Lowest level of a polyomino of 17 squares with free and repulsive walls

· · A · · ·
B C D · · ·
E F G H I J
K L M N O ·
· · P Q · ·

In the union of these 17 unit squares, a particle has the energy ∫|∇ψ|² + ∮αψ², so that ∂ψ/∂n + αψ = 0 on the boundary. Here α = 2 along the bottom of PQ and the right of O; and α = 0 (free, or Neumann) on every other wall. Bound the lowest eigenvalue λ, in the continuum. Also bound s = ∫ψ² over the walls with α = 2, for the normalized ground state.

Bounds are rounded outwards (lower ones down, upper ones up). Gaps and the bounds on s come from the printed numbers.

A constant ψ gives λ ≤ (2×3)/17 = 6/17. Along a straight run of squares, the energy per unit probability is at least the lowest level of an interval with the same length and end coefficients.

direction | runs | length | α at the ends | level ≥
along x | A | 1 | 0, 0 | 0
along x | BCD | 3 | 0, 0 | 0
along x | EFGHIJ | 6 | 0, 0 | 0
along x | KLMNO | 5 | 0, 2 | 0.0816
along x | PQ | 2 | 0, 0 | 0
along y | ADGMP | 5 | 0, 2 | 0.0816
along y | BEK, CFL | 3 | 0, 0 | 0
along y | HNQ | 3 | 0, 2 | 0.2023
along y | IO | 2 | 0, 0 | 0
along y | J | 1 | 0, 0 | 0

No square's two runs are cheaper than B's, so slicing gives only λ ≥ 0.

From above, try a piecewise bilinear ψ with these corner values:

 ·  · 20 20  ·  ·  ·
20 20 19 19  ·  ·  ·
20 19 18 15 10  7  6
19 18 15 12  9  5  7
19 17 11  8  7  2  ·
 ·  ·  3  3  3  ·  ·

Summed over A to Q, ∫|∇ψ|² = (6 + 4 + 12 + 60 + 12 + 52 + 108 + 124 + 88 + 12 + 16 + 168 + 150 + 82 + 160 + 276 + 124)/6 = 727/3 and ∫ψ² = (13692 + 14044 + 13002 + 11370 + 13002 + 11050 + 8154 + 4822 + 2206 + 1410 + 11998 + 8454 + 4836 + 2956 + 1270 + 1542 + 1054)/36 = 62431/18. The integral of ψ² is 31 where α = 2. So λ ≤ 5478/62431 ≤ 0.08775.

Hersch's method gives each shared edge its own number p, and adds p∫ψ² over that edge to the energy on one side and −p∫ψ² on the other, which changes nothing in total. Each square then separates into intervals with these Robin coefficients at their ends (α at walls), and λ is at least the lowest square's level. The table gives each interval's two coefficients and its ground state, with rounded constants and coordinates measured within the square, and adds up the exact levels, each rounded down.

square | x ends: ground state | y ends: ground state | level ≥
A | (0, 0): 1 | (0.079, 0): cos(0.277(1−y)) | 0.0769
B | (0, 0.04): cos(0.199x) | (0.038, 0): cos(0.194(1−y)) | 0.0394 + 0.0375 = 0.0769
C | (−0.04, 0.042): sin(0.0179(1−x) + 0.40) | (0.079, 0): cos(0.277(1−y)) | 0.0003 + 0.0769 = 0.0772
D | (−0.042, 0): cosh(0.206(1−x)) | (0.222, −0.079): cos(0.346y − 0.57) | −0.0426 + 0.1197 = 0.0771
E | (0, 0.079): cos(0.277x) | (0.04, −0.038): sin(0.0219y + 0.50) | 0.0769 + 0.0004 = 0.0773
F | (−0.079, 0.135): cos(0.211x + 0.36) | (0.121, −0.079): cos(0.179y − 0.59) | 0.0445 + 0.0319 = 0.0764
G | (−0.135, 0.345): cos(0.391x + 0.33) | (0.189, −0.222): cosh(0.275y + 0.84) | 0.1526 − 0.0758 = 0.0768
H | (−0.345, 0.289): cosh(0.398(1−x) + 0.92) | (0.256, 0): cos(0.485(1−y)) | −0.1587 + 0.2355 = 0.0768
I | (−0.289, −0.079): cosh(0.626(1−x) − 0.13) | (0.559, 0): cos(0.685(1−y)) | −0.3921 + 0.4687 = 0.0766
J | (0.079, 0): cos(0.277(1−x)) | (0, 0): 1 | 0.0769
K | (0, 0.122): cos(0.342x) | (0, −0.04): cosh(0.201y) | 0.1171 − 0.0406 = 0.0765
L | (−0.122, 0.391): cos(0.450x + 0.26) | (0, −0.121): cosh(0.355y) | 0.2028 − 0.1261 = 0.0767
M | (−0.391, 0.232): cosh(0.513(1−x) + 0.49) | (0.731, −0.189): cos(0.584y − 0.90) | −0.2635 + 0.3408 = 0.0773
N | (−0.232, 0.26): sinh(0.179(1−x) + 0.84) | (0.503, −0.256): sin(0.330y + 0.58) | −0.0321 + 0.1091 = 0.0770
O | (−0.26, 2): sin(0.870(1−x) + 0.41) | (0, −0.559): cosh(0.825y) | 0.7570 − 0.6804 = 0.0766
P | (0, 0.229): cos(0.461x) | (2, −0.731): sinh(0.369y + 0.19) | 0.2125 − 0.1360 = 0.0765
Q | (−0.229, 0): cosh(0.498(1−x)) | (2, −0.503): sin(0.570y + 0.28) | −0.2476 + 0.3251 = 0.0775

Hence λ ≥ 0.0764, set by F. Subdividing tightens this. Each row below uses the optimal p on its grid for the lower bound, and Rayleigh–Ritz with piecewise biquadratic functions for the upper one. Graded parts grow as 1:3:5:… from both ends.

parts per side | numbers p | functions | lower | upper | gap/upper | time
1 | 23 | 91 | 0.0769 | 0.0823 | 6.6% | 10 ms
2 equal | 114 | 317 | 0.0793 | 0.0817 | 2.9% | 20 ms
4 graded | 500 | 1177 | 0.08067 | 0.08133 | 0.81% | 40 ms
8 graded | 2088 | 4529 | 0.08109 | 0.08127 | 0.22% | 0.2 s
16 graded | 8528 | 17761 | 0.081211 | 0.081256 | 0.055% | 0.7 s

If α = 2 is changed to β, the old ground state shows that the new level is at most 0.081256 + (β − 2)s.

β | lower | upper | hence
1 | 0.067157 | 0.067208 | s ≤ 0.0141
1.8 | 0.079371 | 0.079446 | s ≤ 0.00943
2.2 | 0.082713 | 0.082797 | s ≥ 0.00728
3 | 0.087072 | 0.087169 | s ≥ 0.00581

The best biquadratic trial state has s = 0.00832, with 54.9% along the bottom of PQ and 45.1% along the right of O.